Testing whether energies add for a hindered plane rotor

(a) A plane rotor has H = −d²/dθ² + V with V = 4 cos θ + (1/2) cos 2θ, on 2π-periodic functions and in units of its rotational constant. E₀ is its lowest energy. The ground state has no node, so work among states even in θ. With c = cos θ ∈ [−1, 1], V = c² + 4c − 1/2. Let e₁ and e₂ be the corresponding energies with V replaced by V₁ = 4c and by V₂ = c² − 1/2. Prove or refute the claim E₀ ≥ e₁ + e₂.
(b) As in (a), with V = 4 cos θ + 2 cos 2θ (which becomes 4c² + 4c − 2), V₁ = 4c² and V₂ = 4c − 2.
(c) As in (a), with V = 4 cos θ + 9 cos 2θ (which becomes 18c² + 4c − 9), V₁ = 18c² and V₂ = 4c − 9.

Bounds are rounded outwards (lower ones down, upper ones up). Percentages and bounds on e₁ + e₂ come from the rounded numbers as printed.

(a) Adding the two Hamiltonians counts the kinetic energy twice, so the claim is not automatic. For real W(θ), integrating ‖ψ′ + Wψ‖² by parts gives H = A†A + U, with A = d/dθ + W and U = V + W′ − W². As A†A ≥ 0, H ≥ inf U, and a number lies under U if the difference can be written with no negative term.

For V₁. Take ψ = 1 − 2c + c², so that ψ′ = (2 − 2c) sin θ. Averaging over the normalized measure, ⟨cⁿ⁺²⟩/⟨cⁿ⟩ = (n + 1)/(n + 2) and odd moments vanish, so ⟨c²⟩ = 1/2 and ⟨c⁴⟩ = 3/8. Then
  norm = ⟨c⁴ − 4c³ + 6c² − 4c + 1⟩ = 3/8 + 3 + 1 = 35/8
  kinetic = ⟨−4c⁴ + 8c³ − 8c + 4⟩ = −3/2 + 4 = 5/2
  potential = ⟨4c⁵ − 16c⁴ + 24c³ − 16c² + 4c⟩ = −6 − 8 = −14
and e₁ ≤ (5/2 − 14)/(35/8) = −92/35 < −2.628.

For V₂. Take ψ = 1 − c²/4, so that ψ′ = (c/2) sin θ. Averaging over the normalized measure, ⟨cⁿ⁺²⟩/⟨cⁿ⟩ = (n + 1)/(n + 2) and odd moments vanish, so ⟨c²⟩ = 1/2, ⟨c⁴⟩ = 3/8 and ⟨c⁶⟩ = 5/16. Then
  norm = ⟨c⁴/16 − c²/2 + 1⟩ = 3/128 − 1/4 + 1 = 99/128
  kinetic = ⟨−c⁴/4 + c²/4⟩ = −3/32 + 1/8 = 1/32
  potential = ⟨c⁶/16 − 17c⁴/32 + 5c²/4 − 1/2⟩ = 5/256 − 51/256 + 5/8 − 1/2 = −7/128
and e₂ ≤ (1/32 − 7/128)/(99/128) = −1/33 < −0.030.

For V. With W = a sin θ, U = (a² + 1)c² + (a + 4)c − a² − 1/2, and inf U is largest near a = −0.974. For W = −sin θ,
  W′ = −c and W² = 1 − c²
  U = 2c² + 3c − 3/2
  U + 21/8 = 2c² + 3c + 9/8 = 2(c + 3/4)² ≥ 0
so E₀ ≥ −21/8 = −2.625.

So e₁ + e₂ ≤ −2.658 < −2.625 ≤ E₀, and the claim is true here. Numerically (uncertified) e₁ ≈ −2.6517, e₂ ≈ −0.0310 and E₀ ≈ −2.4358, so the sum is off by 23% of the zero-point energy (1.06).

(b) For V₁. Take ψ = 1 − 2c²/3, so that ψ′ = (4c/3) sin θ. Averaging over the normalized measure, ⟨cⁿ⁺²⟩/⟨cⁿ⟩ = (n + 1)/(n + 2) and odd moments vanish, so ⟨c²⟩ = 1/2, ⟨c⁴⟩ = 3/8 and ⟨c⁶⟩ = 5/16. Then
  norm = ⟨4c⁴/9 − 4c²/3 + 1⟩ = 1/6 − 2/3 + 1 = 1/2
  kinetic = ⟨−16c⁴/9 + 16c²/9⟩ = −2/3 + 8/9 = 2/9
  potential = ⟨16c⁶/9 − 16c⁴/3 + 4c²⟩ = 5/9 − 2 + 2 = 5/9
and e₁ ≤ (2/9 + 5/9)/(1/2) = 14/9 < 1.56.

For V₂. Take ψ = 1 − 2c + c², so that ψ′ = (2 − 2c) sin θ. Averaging over the normalized measure, ⟨cⁿ⁺²⟩/⟨cⁿ⟩ = (n + 1)/(n + 2) and odd moments vanish, so ⟨c²⟩ = 1/2 and ⟨c⁴⟩ = 3/8. Then
  norm = ⟨c⁴ − 4c³ + 6c² − 4c + 1⟩ = 3/8 + 3 + 1 = 35/8
  kinetic = ⟨−4c⁴ + 8c³ − 8c + 4⟩ = −3/2 + 4 = 5/2
  potential = ⟨4c⁵ − 18c⁴ + 32c³ − 28c² + 12c − 2⟩ = −27/4 − 14 − 2 = −91/4
and e₂ ≤ (5/2 − 91/4)/(35/8) = −162/35 < −4.62.

For V. With W = ac² sin θ, U = a²c⁶ − a²c⁴ + 3ac³ + 4c² + (4 − 2a)c − 2, and inf U is largest near a = 0.623. For W = (c²/2) sin θ,
  W′ = 3c³/2 − c and W² = c⁴/4 − c⁶/4
  U = c⁶/4 − c⁴/4 + 3c³/2 + 4c² + 3c − 2
  U + 11/4 = c⁶/4 − c⁴/4 + 3c³/2 + 4c² + 3c + 3/4 = (c + 1/2)²[(c + 1)²[(1/4)(c − 3/2)² + 5/8] + 1] + (13/64)(c + 1)² ≥ 0
so E₀ ≥ −11/4 = −2.75.

So e₁ + e₂ ≤ −3.06 < −2.75 ≤ E₀, and the claim is true here. Numerically (uncertified) e₁ ≈ 1.545, e₂ ≈ −4.652 and E₀ ≈ −2.033, so the sum is off by 111% of the zero-point energy (0.967).

(c) For V₁. Take ψ = 1 − c², so that ψ′ = 2c sin θ. Averaging over the normalized measure, ⟨cⁿ⁺²⟩/⟨cⁿ⟩ = (n + 1)/(n + 2) and odd moments vanish, so ⟨c²⟩ = 1/2, ⟨c⁴⟩ = 3/8 and ⟨c⁶⟩ = 5/16. Then
  norm = ⟨c⁴ − 2c² + 1⟩ = 3/8 − 1 + 1 = 3/8
  kinetic = ⟨−4c⁴ + 4c²⟩ = −3/2 + 2 = 1/2
  potential = ⟨18c⁶ − 36c⁴ + 18c²⟩ = 45/8 − 27/2 + 9 = 9/8
and e₁ ≤ (1/2 + 9/8)/(3/8) = 13/3 < 4.334.

For V₂. Take ψ = 1 − c, so that ψ′ = sin θ. Averaging over the normalized measure, ⟨cⁿ⁺²⟩/⟨cⁿ⟩ = (n + 1)/(n + 2) and odd moments vanish, so ⟨c²⟩ = 1/2. Then
  norm = ⟨c² − 2c + 1⟩ = 1/2 + 1 = 3/2
  kinetic = ⟨−c² + 1⟩ = −1/2 + 1 = 1/2
  potential = ⟨4c³ − 17c² + 22c − 9⟩ = −17/2 − 9 = −35/2
and e₂ ≤ (1/2 − 35/2)/(3/2) = −34/3 < −11.333.

For V. With W = ac sin θ, U = a²c⁴ + (−a² + 2a + 18)c² + 4c − a − 9, and inf U is largest near a = −3.02. For W = −3c sin θ,
  W′ = 3 − 6c² and W² = 9c² − 9c⁴
  U = 9c⁴ + 3c² + 4c − 6
  U + 83/12 = 9c⁴ + 3c² + 4c + 11/12 = (c + 1/3)²[9(c − 1/3)² + 1] + 4(c + 5/12)² ≥ 0
so E₀ ≥ −83/12 > −6.917.

So e₁ + e₂ ≤ −6.999 < −6.917 ≤ E₀, and the claim is true here. Numerically (uncertified) e₁ ≈ 3.9670, e₂ ≈ −11.6517 and E₀ ≈ −5.2994, so the sum is off by 61% of the zero-point energy (3.92).